Eight impenetrable particles of unequal masses

Point particles of masses 6, 4, 1, 6, 1, 6, 6 and 6 keep that order in a hard box of length 1. H = −Σ(1/mᵢ)∂ᵢ², and ψ vanishes at every contact, so this is a billiard in an 8-simplex. Bound its ground energy E, in units of π².

Bounds are rounded outwards (lower ones down, upper ones up). Percentages come from the printed bounds.

Equal masses m are free fermions with E = 204/m, and adding mass lowers E, so 34 ≤ E ≤ 204.

Let s₀, …, s₈ be the gaps. Their product φ is positive, and its local energy Hφ/φ, whose minimum is a lower bound (Barta), is 1/(3s₀s₁) + 1/(2s₁s₂) + 2/(s₂s₃) + 1/(3s₃s₄) + 2/(s₄s₅) + 1/(3s₅s₆) + 1/(3s₆s₇) + 1/(3s₇s₈). Apply AM–GM with the weights (4, 3, 8, 1, 8, 2, 3, 4)/33. The resulting monomial is least at s = (4, 7, 11, 9, 9, 10, 5, 7, 4)/66, so π²E ≥ 8×33³/(4⁸·5⁵·6¹·7¹⁴·8¹⁶·9¹⁸·10¹⁰·11¹¹·12⁵·18³·24⁸)^(1/33), or E ≥ 40.70.

Dropping the kinetic energy of every (k + 1)-th particle turns it into a wall that may stand anywhere. A block between walls costs e/length², and by Hölder the blocks together cost at least (Σ∛e)³. Unequal blocks are triangles and tetrahedra, certified by finite elements. Their e and all cube roots are rounded down.

k | frozen particles | blocks' masses and e | cost
1 | 1, 3, 5, 7 | (4) 1/4; (6) 1/6; (6) 1/6; (6) 1/6 | (0.629 + 0.550 + 0.550 + 0.550)³ ≥ 11.83
1 | 2, 4, 6, 8 | (6) 1/6; (1) 1; (1) 1; (6) 1/6 | (0.550 + 1 + 1 + 0.550)³ ≥ 29.79
2 | 1, 4, 7 | (4, 1) 2.812; (1, 6) 2.475; (6) 1/6 | (1.411 + 1.352 + 0.550)³ ≥ 36.36
2 | 2, 5, 8 | (6) 1/6; (1, 6) 2.475; (6, 6) 5/6 | (0.550 + 1.352 + 0.941)³ ≥ 22.97
2 | 3, 6 | (6, 4) 1.031; (6, 1) 2.475; (6, 6) 5/6 | (1.010 + 1.352 + 0.941)³ ≥ 36.03
3 | 1, 5 | (4, 1, 6) 5.466; (6, 6, 6) 7/3 | (1.761 + 1.326)³ ≥ 29.41
3 | 2, 6 | (6) 1/6; (1, 6, 1) 9.806; (6, 6) 5/6 | (0.550 + 2.140 + 0.941)³ ≥ 47.87
3 | 3, 7 | (6, 4) 1.031; (6, 1, 6) 4.941; (6) 1/6 | (1.010 + 1.703 + 0.550)³ ≥ 34.74
3 | 4, 8 | (6, 4, 1) 5.678; (1, 6, 6) 5.220 | (1.784 + 1.734)³ ≥ 43.53

Each particle moves in k of its k + 1 rows, so E ≥ 11.83 + 29.79 ≥ 41.62, E ≥ (36.36 + 22.97 + 36.03)/2 ≥ 47.68 and E ≥ (29.41 + 47.87 + 34.74 + 43.53)/3 ≥ 51.85. From above, try Πsᵃ, with a power a for each gap.

gap | adjacent Σ1/m | a | Σ(1/m)/(2a − 1) | mean s
s₀ | 1/6 | 1 | 1/6 | 3/34.5 = 0.087
s₁ | 1/6 + 1/4 = 5/12 | 5/4 | 5/18 | 3.5/34.5 = 0.101
s₂ | 1/4 + 1 = 5/4 | 7/4 | 1/2 | 4.5/34.5 = 0.130
s₃ | 1 + 1/6 = 7/6 | 7/4 | 7/15 | 4.5/34.5 = 0.130
s₄ | 1/6 + 1 = 7/6 | 7/4 | 7/15 | 4.5/34.5 = 0.130
s₅ | 1 + 1/6 = 7/6 | 7/4 | 7/15 | 4.5/34.5 = 0.130
s₆ | 1/6 + 1/6 = 1/3 | 5/4 | 2/9 | 3.5/34.5 = 0.101
s₇ | 1/6 + 1/6 = 1/3 | 5/4 | 2/9 | 3.5/34.5 = 0.101
s₈ | 1/6 | 1 | 1/6 | 3/34.5 = 0.087

With Σ(2a + 1) = 34.5 and the fourth column's sum, Dirichlet's integral gives π²E ≤ 33.5×32.5×(133/45)/4. A polynomial factor improves on it:

degree | terms | E ≤ | excess over 51.85 | time
0 | 1 | 81.51 | 57% | 4 ms
1 | 9 | 78.65 | 52% | 6 ms
2 | 45 | 72.72 | 40% | 10 ms
3 | 165 | 70.29 | 36% | 60 ms

So 51.85 ≤ E ≤ 70.29, where the lower bound is that of k = 3. The last trial state has the mean gaps (0.076, 0.100, 0.143, 0.140, 0.139, 0.139, 0.094, 0.093, 0.076).